The Neumann gap of a polyomino of 17 squares

· · · A · B ·
· · C D · E ·
F G H I J K L
M · N · · O ·
P · Q · · · ·

With ∂ψ/∂n = 0 on the boundary of these 17 unit squares, the continuum −∇² has λ₁ = 0. Bound λ₂. Where is its eigenfunction steepest?

Bounds are rounded outwards (lower ones down, upper ones up). Widths come from the printed bounds.

Let m be the mean of ψ on a square. Over adjacent pairs, Σ(m − m′)² ≤ ∫|∇ψ|², and the variance within the squares is at most ∫|∇ψ|²/π². Adding the variances between and within them gives 1/λ₂ ≤ 1/a + 1/π², where a is the gap of the squares' graph Laplacian.

Dropping CH leaves a tree. Join every pair of squares by its path. By Cauchy–Schwarz, 17/a is at most the largest total length of the paths through one link.

link | smaller side | sizes | each side's summed distances to it | total length
HI | FGHMNPQ | 7, 10 | 13, 21 | 7×10 + 10×13 + 7×21 = 347
IJ | BEJKLO | 6, 11 | 10, 25 | 6×11 + 11×10 + 6×25 = 326
JK | BEKLO | 5, 12 | 5, 36 | 5×12 + 12×5 + 5×36 = 300
GH | FGMP | 4, 13 | 6, 34 | 4×13 + 13×6 + 4×34 = 266
FG | FMP | 3, 14 | 3, 47 | 3×14 + 14×3 + 3×47 = 225
DI | ACD | 3, 14 | 2, 36 | 3×14 + 14×2 + 3×36 = 178
FM | MP | 2, 15 | 1, 61 | 2×15 + 15×1 + 2×61 = 167
EK | BE | 2, 15 | 1, 50 | 2×15 + 15×1 + 2×50 = 145
HN | NQ | 2, 15 | 1, 41 | 2×15 + 15×1 + 2×41 = 127
MP | P | 1, 16 | 0, 76 | 16 + 76 = 92
BE | B | 1, 16 | 0, 65 | 16 + 65 = 81
NQ | Q | 1, 16 | 0, 56 | 16 + 56 = 72
KL | L | 1, 16 | 0, 52 | 16 + 52 = 68
KO | O | 1, 16 | 0, 52 | 16 + 52 = 68
AD | A | 1, 16 | 0, 51 | 16 + 51 = 67
CD | C | 1, 16 | 0, 51 | 16 + 51 = 67

So a ≥ 17/347 and λ₂ ≥ 0.0487. The full Laplacian has the diagonal (1, 1, 2, 3, 2, 2, 2, 4, 3, 2, 4, 1, 2, 2, 1, 1, 1). With 0.0832 taken off it, the pivots are 0.917, 0.917, 1.92, 1.30, 0.826, 1.92, 1.40, 2.47, 1.36, 1.18, 1.86, 0.379, 1.07, 0.844, −0.733, 0.031, 0.00068. Only O's is negative, so a > 0.0832 and λ₂ ≥ 0.0825. From above, try a bilinear ψ with these corner values:

  ·   ·   ·   3   3 −22 −22   ·
  ·   ·   5   3   2 −21 −21   ·
 18  15   8   3  −3 −16 −19 −20
 19  17   9   5  −5 −15 −18 −20
 22  22   8   9   · −18 −17   ·
 23  23   9   9   ·   ·   ·   ·

Summed from A to Q, ∫|∇ψ|² = (4 + 6 + 96 + 136 + 96 + 52 + 352 + 136 + 400 + 804 + 60 + 16 + 106 + 52 + 28 + 6 + 4)/6 = 1177/3, ∫ψ² = (274 + 16644 + 858 + 118 + 13386 + 10738 + 5578 + 1474 + 196 + 3822 + 10434 + 13348 + 14452 + 2182 + 10414 + 18228 + 2758)/36 = 31226/9 and ∫ψ = −1/4. Without its mean, ψ gives λ₂ ≤ 0.114. On triangles of diameter h, Crouzeix–Raviart elements with Liu's correction, and conforming linear ones, give these lower and upper bounds:

h | edges | lower | upper | width/upper | time
1 | 119 | 0.088 | 0.115 | 23% | 10 ms
1/2 | 442 | 0.095 | 0.107 | 11% | 20 ms
1/4 | 1700 | 0.0986 | 0.1028 | 4.1% | 40 ms
1/8 | 6664 | 0.0998 | 0.1015 | 1.7% | 0.3 s (also bounding λ₃ to λ₆)

As the last mesh also gives λ₃ ≥ 0.240, the level is simple. An accurate trial state spends these percentages of its kinetic energy in each square, uncertified:

 ·  ·  · <1  · <1  ·
 ·  ·  3  4  ·  4  ·
 4 13 10 18 29  7 <1
 4  ·  2  ·  ·  1  ·
 1  · <1  ·  ·  ·  ·

G, I and J take 60% of it, on 18% of the area.